Effective mass along ∇y from the ground state's density, in a face-centred orthorhombic lattice with space group Fmm2

In the infinite continuum, H = −∇² + (∇²√ρ)/√ρ has ground state √ρ, where

ρ = 1 + 0.6 C₁ − 0.2 C₂
C₁ = cos x cos y cos z
C₂ = sin 2z

The coordinates are the phases of the reciprocal basis vectors, in which ∇² = ∂x² + 0.75∂y² + 1.25∂z². For small k along ∇y the lowest band is φ|k|². Bound φ = m/m*, which is also a mean-field condensate's superfluid fraction at this density.

Bounds are rounded outwards (lower ones down, upper ones up). Percentages come from the printed numbers.

For periodic u, the state √ρ exp(iκ(y + u)) has energy κ²J, where J = ⟨ρ|∇(y + u)|²⟩ is a mean over the cell. The best u is exact to order κ², so φ = min J/0.75. Subdividing the cell proves 0.3 ≤ ρ ≤ 1.7, so φ ≥ 0.3. By Cauchy–Schwarz, any conserved current also gives a lower bound. A uniform one gives φ ≥ 1/⟨1/ρ⟩ ≥ 0.92, and straight streamlines (Leggett) the mean of each line's harmonic mean, φ ≥ 0.95. At fixed y, ρ averages to 1, so no u(y) improves on φ ≤ 1.

Any u has a residual r = ∇·ρ∇(y + u), and correcting it would lower J by exactly ⟨r (−∇·ρ∇)⁻¹ r⟩. Replacing ρ there by its extremes puts the minimum between J − R/0.3 and J − R/1.7, where R = ⟨r (−∇²)⁻¹ r⟩. These seven waves are needed, with −∇²f = tf:

wave | t | mean square
f₁ = cos x sin y cos z | 3 | 1/8
f₂ = cos x sin y sin z | 3 | 1/8
f₃ = sin 2y | 3 | 1/2
f₄ = cos 2x sin 2y | 7 | 1/4
f₅ = sin 2y cos 2z | 8 | 1/4
f₆ = cos 2x sin 2y cos 2z | 12 | 1/8
f₇ = cos x sin y sin 3z | 13 | 1/8

∇y·∇C₁ = −0.75 f₁ and ∇y·∇C₂ = 0. So u = 0 has r = −0.45 f₁ and R = 0.45²×(1/8)/3 ≈ 0.008438, giving 0.962 ≤ φ ≤ 0.994. Next vary u in f₁.

−∇·(C₁∇f₁) = (3/16) f₃ + (7/16) f₄ + (1/2) f₅ + (3/4) f₆
−∇·(C₂∇f₁) = (1/4) f₂ + (11/4) f₇

With coefficient c₁, J = 0.75 + 0.1125 c₁ + 0.375 c₁². Near its minimum, u = −0.15 f₁ has J ≈ 0.74156 and
r = −0.0075 f₂ + 0.016875 f₃ + 0.039375 f₄ + 0.045 f₅ + 0.0675 f₆ − 0.0825 f₇.
Then R ≈ 0.0002814 (its largest parts being 23% from f₇, 22% from f₅ and 20% from f₄), so 0.9874 ≤ φ ≤ 0.9886. The best u has the symmetry of ∇y·∇ρ, and all such waves up to a cutoff give:

symmetrized waves in u | J/0.75 ≤ | φ ≥ | φ ≤ | width/(1 − φ) | time
3 with t ≤ 3 | 0.98869 | 0.98763 | 0.98850 | 7.5% | 39 ms
8 with t ≤ 9 | 0.98852 | 0.98795 | 0.98842 | 4.0% | 1 ms
20 with t ≤ 17 | 0.988338 | 0.988298 | 0.988331 | 0.28% | 7 ms
46 with t ≤ 31 | 0.9883251 | 0.9883186 | 0.9883239 | 0.045% | 29 ms
102 with t ≤ 51 | 0.98832287 | 0.98832236 | 0.98832278 | 0.0036% | 53 ms
226 with t ≤ 88 | 0.98832269 | 0.98832267 | 0.98832269 | 0.00017% | 28 ms

So 1.01181528 ≤ m*/m ≤ 1.01181531. Second order in ρ − 1 gives 1 − 0.008438/0.75, which is provably too high, by about 3.7% of 1 − φ. Along ∇x, φ lies in [0.9843, 0.9844], so that direction is heavier. Along ∇z, φ lies in [0.9589, 0.9590], so that direction is heavier.

Changing the modulation gives:

ρ | second order | certified φ
1 + 0.3 C₁ − 0.1 C₂ | 0.9972 | [0.9971, 0.9972]
1 − 0.2 C₂ | 1 | 1
1 + 0.6 C₁ | 0.9888 | [0.9884, 0.9885]